Exactly solvable pieces for the spin-3/2 Heisenberg model on the ruby lattice, J = (1, 2/3)

Spins 3/2 sit on the infinite ruby lattice (3.4.6.4). Its 2D cell has six sites (A1 to A6), and A4(0,1) is A4 shifted by (0,1) cells. Each cell's twelve bonds form two symmetry classes:
class 1, J₁ = 1: A1–A3, A1–A6, A2–A4, A2–A5, A3–A6, A4–A5 (making triangles)
class 2, J₂ = 2/3: A1–A2, A1–A4(0,1), A2–A3(−1,0), A3–A5(0,1), A4–A6(−1,0), A5–A6 (making hexagons)
H = Σ J Sᵢ·Sⱼ counts each bond once, with ħ = 1. Bound the ground-state energy per site, e.

Decimal bounds are rounded outwards (lower ones down, upper ones up). Gaps and percentages come from the printed numbers.

Let cₖ be the mean of ⟨S·S⟩ over class k. The classes have 1 and 1 bonds per site, so e = c₁ + (2/3)c₂. An operator inequality on a small piece, averaged over its symmetry copies, constrains c₁ and c₂ in any state. Minimizing e under such constraints gives a lower bound. A piece's sites are numbered as listed, and a sum of spins shares its letter with its quantum number.

Single bonds allow −15/4 ≤ c₁, c₂ ≤ 9/4, so e ≥ −25/4, with the optimum c = (−15/4, −15/4).

Stars.
(a) On the three-arm star {A1, A2, A3, A6}, K = S₂+S₃+S₄ and T = S₁+K give S₁·K = (1/2)T(T+1) − (1/2)K(K+1) − 15/8, with minimum −33/4 at (K, T) = (9/2, 3) (next −27/4 at (7/2, 2), then −21/4 at (5/2, 1)). Its bonds 1–3, 1–4 (class 1) and 1–2 (class 2) give 2c₁ + c₂ ≥ −33/4, which the last optimum's −45/4 violates.
(b) On the four-arm star {A1, A2, A3, A6, A4(0,1)}, K = S₂+S₃+S₄+S₅ and T = S₁+K give S₁·K = (1/2)T(T+1) − (1/2)K(K+1) − 15/8, with minimum −21/2 at (K, T) = (6, 9/2) (next −9 at (5, 7/2), then −15/2 at (4, 5/2)). Its bonds 1–3, 1–4 (class 1) and 1–2, 1–5 (class 2) give 2c₁ + 2c₂ ≥ −21/2, which the last optimum's −15 violates.
By (a) and (b), e = (1/3)(2c₁ + c₂) + (1/6)(2c₁ + 2c₂) ≥ −11/4 − 7/4 = −9/2, now at c = (−3, −9/4).

Simplices.
(c) On the triangle {A1, A3, A6}, T = S₁+S₂+S₃ gives S₁·S₂ + S₁·S₃ + S₂·S₃ = (1/2)T(T+1) − 45/8, with minimum −21/4 at T = 1/2 (next −15/4 at 3/2, then −5/4 at 5/2). Its three bonds of class 1 give 3c₁ ≥ −21/4, which the last optimum's −9 violates.
The new optimum also rests on a piece of an earlier kind.
(d) On the two-arm star {A1, A2, A4(0,1)}, K = S₂+S₃ and T = S₁+K give S₁·K = (1/2)T(T+1) − (1/2)K(K+1) − 15/8, with minimum −6 at (K, T) = (3, 3/2) (next −9/2 at (2, 1/2), then −7/2 at (3, 5/2)). Its two bonds of class 2 give 2c₂ ≥ −6, which the last optimum's −9/2 satisfies.
By (d) and (c), e = (1/3)(2c₂) + (1/3)(3c₁) ≥ −2 − 7/4 = −15/4, now at c = (−7/4, −3).

Complete multipartite pieces gain nothing, as c = (−7/4, −3) still satisfies the one inequality kept for these pieces: 2c₁ + 2c₂ ≥ −12, from equal weights on the square {A1, A5, A2, A6} (opposite corners first).

Pieces with weighted inner bonds.
(e) On the 5-site piece {A1, A2, A4(0,1), A3, A6}, K = S₄+S₅, L = S₂+S₃+K and T = S₁+L give 4S₁·L + 3S₄·S₅ = 2T(T+1) − 2L(L+1) + (3/2)K(K+1) − 75/4, with minimum −153/4 at (K, L, T) = (1, 4, 5/2) and (2, 5, 7/2) (next −141/4 at (0, 3, 3/2) and (3, 6, 9/2)). Its bonds 1–4, 1–5, 4–5 (class 1) and 1–2, 1–3 (class 2), counted with their weights, give 11c₁ + 8c₂ ≥ −153/4, which the last optimum's −173/4 violates.
By (c) and (e), e = (1/36)(3c₁) + (1/12)(11c₁ + 8c₂) ≥ −7/48 − 51/16 = −10/3, now at c = (−7/4, −19/8).

Trial states give upper bounds.
Point the spins in a plane, with A1 at 0°, A2 at 180°, A3 at 120°, A4 at 300°, A5 at 60°, A6 at 240°, and turn them by 120° and 240° per cell along the two axes. Then c₁ = (9/4)cos 120° and c₂ = (9/4)cos 180°, so e ≤ −21/8 = −2.625.
Put A2 and A6 down and A1, A3, A4 and A5 up, reversing with each step along the second axis. Then 4 of 6 and 6 of 6 bonds are antiparallel, so c = (−3/4, −9/4) and e ≤ −9/4 = −2.25.
On each antiparallel bond, with i up and j down, now apply exp(−2iθ SˣᵢSʸⱼ), and write s = sin θ, u = cos θ. These gates commute, and a partner of spin S shortens a site's mean spin by u^(2S). Summing 2S over a site's partners gives m = 9 (A1, A3, A4, A5) and 12 (A2, A6). With g = uᵐ⁻¹, a gated bond's ⟨S·S⟩ is multiplied by gᵢgⱼ + s(gᵢ + gⱼ), and any other's by u^(2S) for each partner that its ends don't share:
  c₁ = (3/4)u¹² − (3/2)u¹⁹ − (3/2)su⁸ − (3/2)su¹¹
  c₂ = −(3/4)u¹⁶ − (3/2)u¹⁹ − 3su⁸ − (3/2)su¹¹
At s = 0.12, c ≈ (−0.95548, −2.48065) and e ≤ −2.6092.

Each row keeps the pieces above it, except in the last column. Gaps run from the exact fractions above to the −21/8 of the coplanar state, relative to its magnitude.
pieces added | inequalities kept for these pieces (the strongest for each left side) | e ≥ | gap | e ≥ from these and single bonds
single bonds | 4 | −6.2500 | 138% | −6.2500
stars | 5 | −4.5000 | 71% | −4.5000
simplices | 1 | −3.7500 | 43% | −4.2500
complete multipartite pieces | 1 | −3.7500 | 43% | −5.2500
pieces with weighted inner bonds | 14 | −3.3334 | 27% | −3.3410
The last column also rests on:
  11c₁ + 4c₂ ≥ −117/4, from weights 4 (1–2, 1–3, 1–4) and 3 (3–4) on the tailed triangle {A1, A2, A3, A6}
  for simplices, e = (2/3)c₂ + (1/3)(3c₁) ≥ −5/2 − 7/4 = −17/4
  for complete multipartite pieces, e = (1/3)c₁ + (1/3)(2c₁ + 2c₂) ≥ −5/4 − 4 = −21/4
  for pieces with weighted inner bonds, e = (1/66)(11c₁ + 4c₂) + (5/66)(11c₁ + 8c₂) ≥ −39/88 − 255/88 = −147/44
Of the inequalities kept in all rows together, 14 aren't printed above, as no bound in the table needs them.

So −3.3334 ≤ e ≤ −2.6250. The coplanar state, with c = (−9/8, −9/4), leaves slack 15/8 in (c) and 63/8 in (e). Multiplied by 1/36 and 1/12, that is 7% and 93% of the gap of 17/24. With e ≤ −21/8, single bonds and the lettered inequalities force −1.750 ≤ c₁ ≤ −0.625; −3.000 ≤ c₂ ≤ −1.312.

Varying J₂ alone needs no new inequality. The bound is then a broken line:
J₂ | optimal c | e ≥
0 to 8/11 | (−7/4, −19/8) | −7/4 − (19/8)J₂
8/11 to 2 | (−57/44, −3) | −57/44 − 3J₂